Delsarte–Yudin and Cohn–Woo three-point bounds for 47 particles on the sphere S¹³ with the Riesz repulsion 1/r⁶

N = 47 classical particles lie on the unit sphere in ℝ¹⁴, and r is the chord between two. The energy E sums 1/r⁶ over all 1081 pairs, and E₀ is its minimum.

Bounds are rounded outwards (lower ones down, upper ones up). The percentages that pairs and triples leave or close come from the printed bounds, and shares of the slack are rounded so that they add up.

With t = x·y = 1 − r²/2, a pair has f(t) = 1/(2 − 2t)³. The zonal polynomials of S¹³ are P₁ = t, P₂ = (14t² − 1)/13, P₃ = (16t³ − 3t)/13, P₄ = (96t⁴ − 32t² + 1)/65, … By the addition theorem, each structure factor S_k = 1 + (2/47) Σ_pairs P_k(t) is a sum of squares. For h = Σ c_k P_k,
E = 1104.5 c₀ − 23.5 h(1) + Σ_pairs (f − h) + 23.5 Σ_(k≥1) c_k S_k,
so E₀ ≥ 1104.5 c₀ − 23.5 h(1) if h ≤ f and c₁, c₂, … ≥ 0.

Where should h touch f? The uniform moments are ⟨t^j⟩ = 0, 1/14, 0, 3/224, … If S₁ to S_m vanished, a particle's 46 partners would have Σ t^j = 47⟨t^j⟩ − 1 = −1, 33/14, −1, −83/224, … up to j = m. Rule m, the Gauss or Radau quadrature for these sums, puts w partners at each root t of a polynomial. As f's derivatives are nonnegative, its Hermite interpolant there is an h ≤ f. Each has c_k ≥ 0, and proves E₀ ≥ 23.5 Σ w f. The last column is the rule's own 1 + Σ w P_(m+1)(t), which no real configuration can make negative. All entries are calculated from the unrounded t and w.
m | polynomial | t (w) | f(t) | lower bound | S_(m+1)
1 | 46t + 1 | −0.022 (46) | 0.1172 | 126.6 | −2.5
2 | (t + 1)(630t − 19) | −1 (2.32), 0.030 (43.68) | 0.01563, 0.1370 | 141.5 | −1.6
3 | 448t² + 182t − 19 | −0.492 (8.58), 0.086 (37.42) | 0.03761, 0.1638 | 151.61 | 1.3
At m = 4, the rule has a root outside (−1, 1). Rule 3 has S₅ = 1.4, S₆ = 0.84, S₇ = 0.90, S₈ = 1.1, S₉ = 1.0, and nothing negative up to k = 16, so by duality those degrees add nothing.

For an explicit h of degree 3, round the nodes to −0.5, −0.5, 0.1, 0.1 (doubled where h is tangent). Calculated unrounded and shown to 5 decimals, f's divided differences are
order 0: 0.03704, 0.03704, 0.17147, 0.17147
order 1: 0.07407, 0.22405, 0.57156
order 2: 0.24996, 0.57918
order 3: 0.5487
h = 0.03704 + 0.07407(t + 0.5) + 0.24996(t + 0.5)² + 0.5487(t + 0.5)²(t − 0.1)
= 0.12285 + 0.40634t + 0.74379t² + 0.5487t³
= 0.17597 + 0.50922 P₁ + 0.69066 P₂ + 0.44582 P₃.
Here f − h = (t + 0.5)²(t − 0.1)² f⁽⁴⁾(ξ)/24 ≥ 0, h(1) = 1.82167 and E₀ ≥ 151.5.

Could real particles follow rule 3? Call its shells A, B. The polynomials ℓ_a = Σ ℓ_ak P_k that are 1 on shell a and 0 on the others are 0.1489 − 1.7286 P₁, 0.8511 + 1.7286 P₁. Sums of their products would be uniform averages, so a pair in shell c, at t, would carry 47 Σ ℓ_ak ℓ_bk P_k(t)/n_k − ℓ_a(1)δ_bc − ℓ_b(1)δ_ac triangles with the other sides a and b, where n_k = 1, 14 counts harmonics. The table uses the unrounded t and ℓ.
ab on c | Gram determinant | count
AA on A | 0.034 | −0.738
AB on A | 0.549 | 8.315
BB on A | 0.735 | 29.107
AA on B | 0.549 | 1.906
AB on B | 0.735 | 6.671
BB on B | 0.979 | 29.751
The count is negative for AA on A. About one particle, each of its B partners would see others at azimuthal cosines −0.504 (×6.671), 0.079 (×29.751), so (from the unrounded values) their structure factors on S¹² would start 0, 0, 0.2, 1.3, 1.34, 0.83.

For three distinct particles x, y, z let u = x·y, v = x·z, p = y·z − uv and q = (1 − u²)(1 − v²). The zonal polynomials of the azimuths about x become Q₀ = 1, Q₁ = p, Q₂ = (13p² − q)/12, Q₃ = (5p³ − pq)/4, Q₄ = (85p⁴ − 30p²q + q²)/56, Q₅ = (323p⁵ − 170p³q + 15pq²)/168, … Averaged over triples, M_k[i, j] = 45⟨u^i v^j Q_k⟩ + ⟨u^(i+j) (1 − u²)^k⟩ is positive semidefinite, by the same addition theorem, and the Gram determinant requires q ≥ p². A semidefinite program adds this up to total degree D, and interval arithmetic verifies its bound.
D | moments | nearest shells t (w) with w > 0.06, uncertified | lower bound | seconds
6 | 22 | −0.49 (8.4), −0.01 (3.6), 0.09 (33.9) | 151.90 | 0.1
8 | 40 | −0.6 (3.3), −0.37 (6.3), 0.09 (36.1), 0.38 (0.3) | 153.28 | 0.3
10 | 66 | −0.76 (0.4), −0.49 (6.8), −0.11 (7.7), 0.11 (30.8), 0.3 (0.4) | 153.774 | 0.8
12 | 101 | −0.5 (7.1), −0.3 (0.8), 0.01 (18.4), 0.14 (19.6) | 153.857 | 4.3
14 | 146 | −0.53 (5.1), −0.44 (2.3), −0.05 (6.9), 0.04 (15.2), 0.15 (16.4) | 153.864 | 5.6
16 | 203 | …, −0.51 (6.7), −0.28 (0.2), 0.0004 (20.7), 0.15 (17.9), 0.24 (0.1) | 153.872 | 36

The best of 1000 numerical descents has, numerically, 5 kinds of site (16 + 14 + 8 + 8 + 1), with t from −0.753 to 0.200. Its verified energy gives 153.872 ≤ E₀ ≤ 154.630. Random positions average 257.4, so the correlation energy (the amount that the upper bound saves) is 102.8. Pairs alone leave 2.9% of the correlation energy. Triples close 9.6% of that at D = 6, 55.3% at D = 8, 71.7% at D = 10, 74.4% at D = 12, 74.6% at D = 14 and 74.9% at D = 16, leaving 0.74%.

At D = 8 the gain over pairs (uncertified) falls to 38% without M₀, 24% without M₁ and 67% without M₂. It stays above 95% without any one of q ≥ p², M₃ and M₄. At D = 16, S₁ to S₅ are 0, 0.0068, 0.040, 1.4, 1.2 in the relaxed optimum (where 0 means under 10⁻⁴) and 9.4×10⁻⁵, 0.021, 0.029, 1.4, 1.2 in the trial. On the trial, the certificate's slack comes from penalized triangles (43%), M₂ (38%), M₁ (17%) and smaller terms (2%). No pair's slack can exceed the gap, so interval bounds on it show that a ground state has every r ≥ 0.61.